Weighted Anderson clusters for a spin-½ Heisenberg strip with three sites, one square and one pentagon per cell

Each cell n ∈ ℤ has spins aₙ, bₙ and cₙ of length ½ (ħ = 1), and

H = Σₙ [−aₙ·bₙ + 0.5 (aₙ·bₙ₊₁ + bₙ·aₙ₊₁ + bₙ·cₙ₊₁ + cₙ·aₙ₊₂)].

Bound the ground-state energy per cell, e, by sharing each coupling among its copies in a finite cluster, equally and then optimally.

Gaps come from the printed, rounded bounds.

If the translates of K add up to H, then e is at least K's lowest level. All bounds are verified and rounded outwards. On the consecutive sites c₁, a₂, b₂, c₂, a₃, b₃, c₃ (written c₁…c₃), equal shares give

K = −(1/2) (a₂·b₂ + a₃·b₃) + (1/2) (a₂·b₃ + b₂·a₃ + b₂·c₃ + c₁·a₃).

The sectors of K begin at −1.276 for total spin ½ (14 multiplets), −0.996 for 3/2 (14), −0.5 for 5/2 (6) and 0.25 for 7/2 (1). The lowest is a root of 256λ⁴ + 256λ³ − 224λ² − 192λ − 27. So e ≥ −1.276.

On b₁…a₄, equal shares give

K = −(1/2) (a₂·b₂ + a₃·b₃) + (1/2) a₂·b₃ + (1/6) (b₁·a₂ + b₂·a₃ + b₃·a₄) + (1/4) (b₁·c₂ + b₂·c₃ + c₁·a₃ + c₂·a₄).

The sectors of K begin at −1.1283 for total spin ½ (42 multiplets), −0.964 for 3/2 (48), −0.631 for 5/2 (27), −0.255 for 7/2 (8) and 0.25 for 9/2 (1). So e ≥ −1.129.

The lowest multiplet has ⟨b₁·a₂⟩ = −0.07, ⟨b₂·a₃⟩ = −0.22 and ⟨b₃·a₄⟩ = −0.07; ⟨b₁·c₂⟩ = −0.49 and ⟨b₂·c₃⟩ = −0.65; ⟨c₁·a₃⟩ = −0.65 and ⟨c₂·a₄⟩ = −0.49. To first order, moving part of a positive coupling to a copy with a higher mean raises the level. Optimizing and rounding gives

K = −0.5 a₂·b₂ − 0.5 a₃·b₃ + 0.5 a₂·b₃ + 0.28 b₁·a₂ − 0.06 b₂·a₃ + 0.28 b₃·a₄ + 0.48 b₁·c₂ + 0.02 b₂·c₃ + 0.02 c₁·a₃ + 0.48 c₂·a₄.

The sectors of K begin at −1.0362 for total spin ½, −1.018 for 3/2, −0.966 for 5/2, −0.533 for 7/2 and 0.25 for 9/2. So e ≥ −1.037. This cluster's −1.036 in the table below uses the shares before rounding.

Matrix-product states of bond dimension χ give e ≤ −0.685 (χ = 2), −0.753 (χ = 4), −0.807 (χ = 8), −0.831 (χ = 16), −0.849 (χ = 32) and −0.853 (χ = 48). For 10 of the 22 clusters tried, picked by their results, the table has the lower bound with equal shares, that level's total spin, and the bound with optimized shares. A gap is the distance to −0.853 as a fraction of |e| ≈ 0.853.

cluster | spins | states | equal shares | total spin | gap | optimized | gap | time
a₁…a₃ | 7 | 128 | −1.284 | ½ | 51% | −1.268 | 49% | 0.02 s
b₁…c₃ | 8 | 256 | −1.260 | 0 | 48% | −1.251 | 47% | 0.05 s
b₁…a₄ | 9 | 512 | −1.129 | ½ | 32% | −1.036 | 21% | 0.07 s
a₁…a₄ | 10 | 1024 | −1.037 | 1 | 22% | −1.003 | 18% | 0.2 s
a₁…b₄ | 11 | 2048 | −1.005 | ½ | 18% | −0.976 | 14% | 0.2 s
b₁…c₄ | 11 | 2048 | −1.005 | ½ | 18% | −0.957 | 12% | 0.2 s
c₁…a₅ | 11 | 2048 | −1.005 | ½ | 18% | −0.957 | 12% | 0.2 s
b₁…a₅ | 12 | 4096 | −0.955 | 1 | 12% | −0.947 | 11% | 0.3 s
a₁…a₅ | 13 | 8192 | −0.981 | ½ | 15% | −0.940 | 10% | 0.9 s
b₁…c₅ | 14 | 16384 | −0.965 | 1 | 13% | −0.934 | 9.5% | 3 s

So −0.934 ≤ e ≤ −0.853. The lower bound comes from the row b₁…c₅, by a separate certificate that is not printed. On b₁…c₄ optimizing gains 0.048. With the rest kept equal, reweighting aₙ·bₙ alone recovers 0.1% of the unrounded gain; aₙ·bₙ₊₁, bₙ·aₙ₊₁, bₙ·cₙ₊₁ and cₙ·aₙ₊₂ alone, 92% (separate gains need not add up).

On b₁…c₅, the rounded shares below, listed from left to right, prove e ≥ −0.935. This cluster's −0.934 in the table above uses the shares before rounding. At the optimum, some state of the lowest level gives all copies of a term one mean. The means are uncertified.

term | copies' means at equal shares | new shares | common mean at the optimum | trial state
aₙ·bₙ | 0.22, 0.18, 0.19, 0.20 | −0.17, −0.28, −0.41, −0.14 | 0.207 | 0.215
aₙ·bₙ₊₁ | −0.36, −0.19, −0.51 | 0.14, 0.25, 0.11 | −0.373 | −0.286
bₙ·aₙ₊₁ | −0.33, −0.24, −0.10, −0.25 | 0.07, 0.14, 0.15, 0.14 | −0.206 | −0.208
bₙ·cₙ₊₁ | −0.49, −0.31, −0.51, −0.57 | 0.11, 0.18, 0.1, 0.11 | −0.438 | −0.392
cₙ·aₙ₊₂ | −0.58, −0.33, −0.52 | 0.1, 0.22, 0.18 | −0.438 | −0.392

Periodic rings have the uncertified energies per cell −0.8955 for 3 cells (inside [−0.934, −0.853]), −0.7540 for 4 (above) and −0.8783 for 5 (inside).

With coupling J on aₙ·bₙ₊₁, bₙ·aₙ₊₁, bₙ·cₙ₊₁ and cₙ·aₙ₊₂, the cluster b₁…a₄ has these rounded best shares. The upper bounds use χ ≤ 16.

J | equal-share bound | shares of aₙ·bₙ | bₙ·aₙ₊₁ | bₙ·cₙ₊₁ | cₙ·aₙ₊₂ | e ≥ | e ≤
0.25 | −0.666 | −0.5, −0.5 | 0.15, −0.05, 0.15 | 0.2, 0.05 | 0.05, 0.2 | −0.632 | −0.531
0.75 | −1.613 | −0.5, −0.5 | 0.4, −0.05, 0.4 | 0.7, 0.05 | 0, 0.75 | −1.460 | −1.136
1 | −2.108 | −0.5, −0.5 | 0.52, −0.04, 0.52 | 1, 0 | 0, 1 | −1.880 | −1.451
1.5 | −3.110 | −0.5, −0.5 | 0.75, 0, 0.75 | 1.5, 0 | 0, 1.5 | −2.768 | −2.091